A Bose mixture of 10 + 3 particles with masses 1 and 1

In the 3D continuum (ħ = 1), 10 bosons A of mass 1 and 3 bosons B of mass 1 attract through −g/r, with g = 1 for AA, 2 for BB and 3 for AB. Bound the lowest energy E at zero total momentum.

Final and intermediate bounds are rounded outwards (lower ones down, upper ones up). Gaps come from the printed bounds.

1. Sharing the kinetic energy. Give like pairs k = (pᵢ − pⱼ)/2, and unlike ones, with i in A, k = xpᵢ − ypⱼ, where x + y = 1. Each k is conjugate to its pair's separation, so if the kinetic energy is Σ ak², H is a sum of hydrogen atoms, each at least −g²/(4a). Let S and S′ be each species' sum of p², and ±Q its total momentum. Then Σ k² is (10S − Q²)/4 over AA, (3S′ − Q²)/4 over BB, and 3x²S + 10y²S′ + 2xyQ² over AB. Matching the kinetic energy fixes the three a. The best x below comes from a scan.
x = 1/2: (2/13)(10S − Q²)/4 + (2/13)(3S′ − Q²)/4 + (2/13)(3S/4 + 5S′/2 + Q²/2) = S/2 + S′/2,
so E ≥ −(45·1²/(2/13) + 3·2²/(2/13) + 30·3²/(2/13))/4 = −4251/8 ≥ −531.4.
x = 0.65: (1058/11881)(10S − Q²)/4 + (3674/11881)(3S′ − Q²)/4 + (2600/11881)(1.2675S + 1.225S′ + 0.455Q²) = S/2 + S′/2,
so E ≥ −(45·1²/(1058/11881) + 3·2²/(3674/11881) + 30·3²/(2600/11881))/4 ≥ −444.5.

2. Local energy. For ψ > 0, E is at least the least Hψ/ψ (Barta). Take a product of e^(−cr) over pairs, with c = μg and μ the reduced mass. Every 1/r cancels, each pair leaves −c²/(2μ), and each angle leaves −w cos θ, with w the product of the corner's two c over its mass. Maximize each triangle's three angles together. With unit vectors eᵢ along the opposite sides, taken round the triangle, Σ wᵢ cos θᵢ = w₁w₂w₃(Σ 1/wᵢ² − |Σ eᵢ/wᵢ|²)/2. Drop the square, unless one 1/w outweighs the other two: then the maximum is on a line, the two larger w less the smallest. Here c = 1/2 for AA, 1 for BB and 3/2 for AB, and the pairs leave −45·(1/4) − 3 − 30·(9/4) = −327/4.
120 triangles AAA: w = 1/4, 1/4, 1/4 give at most 3·(1/4)/2 = 0.375
135 triangles AAB: w = 3/4, 3/4, 9/4 give at most ((9/4)·(3/4)/(3/4) + (9/4)·(3/4)/(3/4) + (3/4)·(3/4)/(9/4))/2 = 2.375
30 triangles ABB: w = 9/4, 3/2, 3/2 give at most ((9/4)·(3/2)/(3/2) + (9/4)·(3/2)/(3/2) + (3/2)·(3/2)/(9/4))/2 = 2.75
One triangle BBB: w = 1, 1, 1 give at most 3·1/2 = 1.5
So E ≥ −327/4 − 120·0.375 − 135·2.375 − 30·2.75 − 1.5 = −4251/8 ≥ −531.4.

3. Product states. Any state bounds E from above, by −V²/(4T) after the best dilation, where V is its attraction and T its kinetic energy less the centre of mass's. N particles of mass m add N(1/m − 1/13)⟨p²⟩/2 to T. Clouds from e^(−ar) and e^(−br) have ⟨1/r₁₂⟩ = ab(a² + 3ab + b²)/(a + b)³, which is 5a/8 at a = b. For e^(−ar²/2) and e^(−br²/2) it's 2√(ab/(π(a + b))). T is 60/13 of an A's ⟨p²⟩ plus 18/13 of a B's.
With A in e^(−4r) and B in e^(−5r), T = (60/13)·16 + (18/13)·25 = 1410/13 and V = 45·5·4/8 + 6·5·5/8 + 90·4·5·(4² + 3·4·5 + 5²)/9³ ≥ 380.63. So E ≤ −380.63²/(4·(1410/13)) ≤ −333.9.
With A in e^(−r²) and B in e^(−3r²/2), T = 1.5·((60/13)·2 + (18/13)·3) = 261/13 and V = (2/√π)(45·√1 + 6·√(3/2) + 90·√1.2) ≥ 170.31. So E ≤ −170.31²/(4·(261/13)) ≤ −361.1.

Result: −444.5 ≤ E ≤ −361.1. Relative to the trial state's total binding, 361.1, the gaps are 47.2% (shared kinetic energy at x = 1/2), 23.1% (shared kinetic energy at x = 0.65) and 47.2% (local energy). Alone, each species' energy is at least −N²(N − 1)mg²/16 (Hall–Post), or −225/4 − 9/2 in all, so mixing gains at least 300.3.

Second case. 10 bosons A of mass 1 and 3 bosons B of mass 1 attract through −g/r, with g = 1 for AA, 1 for BB and 4 for AB.

1. Sharing the kinetic energy.
x = 1/2: (2/13)(10S − Q²)/4 + (2/13)(3S′ − Q²)/4 + (2/13)(3S/4 + 5S′/2 + Q²/2) = S/2 + S′/2,
so E ≥ −(45·1²/(2/13) + 3·1²/(2/13) + 30·4²/(2/13))/4 = −858.
x = 2/3: (5/64)(10S − Q²)/4 + (21/64)(3S′ − Q²)/4 + (117/512)(4S/3 + 10S′/9 + 4Q²/9) = S/2 + S′/2,
so E ≥ −(45·1²/(5/64) + 3·1²/(21/64) + 30·4²/(117/512))/4 ≥ −671.5.

2. Local energy. Here c = 1/2 for AA, 1/2 for BB and 2 for AB, and the pairs leave −45·(1/4) − 3·(1/4) − 30·4 = −132.
120 triangles AAA: w = 1/4, 1/4, 1/4 give at most 3·(1/4)/2 = 0.375
135 triangles AAB: w = 1, 1, 4 give at most (4·1 + 4·1 + 1/4)/2 = 4.125
30 triangles ABB: w = 4, 1, 1 give at most (4·1 + 4·1 + 1/4)/2 = 4.125
One triangle BBB: w = 1/4, 1/4, 1/4 give at most 3·(1/4)/2 = 0.375
So E ≥ −132 − 120·0.375 − 135·4.125 − 30·4.125 − 0.375 = −858.

3. Product states. T is 60/13 of an A's ⟨p²⟩ plus 18/13 of a B's.
With A in e^(−4r) and B in e^(−5r), T = (60/13)·16 + (18/13)·25 = 1410/13 and V = 45·5·4/8 + 3·5·5/8 + 120·4·5·(4² + 3·4·5 + 5²)/9³ ≥ 454.38. So E ≤ −454.38²/(4·(1410/13)) ≤ −475.8.
With A in e^(−r²) and B in e^(−3r²/2), T = 1.5·((60/13)·2 + (18/13)·3) = 261/13 and V = (2/√π)(45·√1 + 3·√(3/2) + 120·√1.2) ≥ 203.25. So E ≤ −203.25²/(4·(261/13)) ≤ −514.4.

Result: −671.5 ≤ E ≤ −514.4. Relative to the trial state's total binding, 514.4, the gaps are 66.8% (shared kinetic energy at x = 1/2), 30.5% (shared kinetic energy at x = 2/3) and 66.8% (local energy). Alone, each species' energy is at least −N²(N − 1)mg²/16 (Hall–Post), or −225/4 − 9/8 in all, so mixing gains at least 457.0.

Third case. 10 bosons A of mass 1 and 3 bosons B of mass 1 attract through −g/r, with g = 4 for AA, 1 for BB and 2 for AB.

1. Sharing the kinetic energy.
x = 1/2: (2/13)(10S − Q²)/4 + (2/13)(3S′ − Q²)/4 + (2/13)(3S/4 + 5S′/2 + Q²/2) = S/2 + S′/2,
so E ≥ −(45·4²/(2/13) + 3·1²/(2/13) + 30·2²/(2/13))/4 = −10959/8 ≥ −1370.
x = 3/8: (626/3481)(10S − Q²)/4 + (154/3481)(3S′ − Q²)/4 + (416/3481)(27S/64 + 125S′/32 + 15Q²/32) = S/2 + S′/2,
so E ≥ −(45·4²/(626/3481) + 3·1²/(154/3481) + 30·2²/(416/3481))/4 ≥ −1269.

2. Local energy. Here c = 2 for AA, 1/2 for BB and 1 for AB, and the pairs leave −45·4 − 3·(1/4) − 30 = −843/4.
120 triangles AAA: w = 4, 4, 4 give at most 3·4/2 = 6
135 triangles AAB: w = 2, 2, 1 give at most 2 + 2 − 1 = 3
30 triangles ABB: w = 1, 1/2, 1/2 give at most ((1/2)/(1/2) + (1/2)/(1/2) + (1/2)·(1/2))/2 = 1.125
One triangle BBB: w = 1/4, 1/4, 1/4 give at most 3·(1/4)/2 = 0.375
So E ≥ −843/4 − 120·6 − 135·3 − 30·1.125 − 0.375 = −10959/8 ≥ −1370.

3. Product states. T is 60/13 of an A's ⟨p²⟩ plus 18/13 of a B's.
With A in e^(−4r) and B in e^(−3r), T = (60/13)·16 + (18/13)·9 = 1122/13 and V = 180·5·4/8 + 3·5·3/8 + 60·4·3·(4² + 3·4·3 + 3²)/7³ ≥ 583.67. So E ≤ −583.67²/(4·(1122/13)) ≤ −986.
With A in e^(−5r²/2) and B in e^(−3r²/2), T = 1.5·((60/13)·5 + (18/13)·3) = 531/13 and V = (2/√π)(180·√(5/2) + 3·√(3/2) + 60·√(15/8)) ≥ 417.99. So E ≤ −417.99²/(4·(531/13)) ≤ −1069.

Result: −1269 ≤ E ≤ −1069. Relative to the trial state's total binding, 1069, the gaps are 28.2% (shared kinetic energy at x = 1/2), 18.7% (shared kinetic energy at x = 3/8) and 28.2% (local energy). Alone, each species' energy is at least −N²(N − 1)mg²/16 (Hall–Post), or −900 − 9/8 in all, so mixing gains at least 167.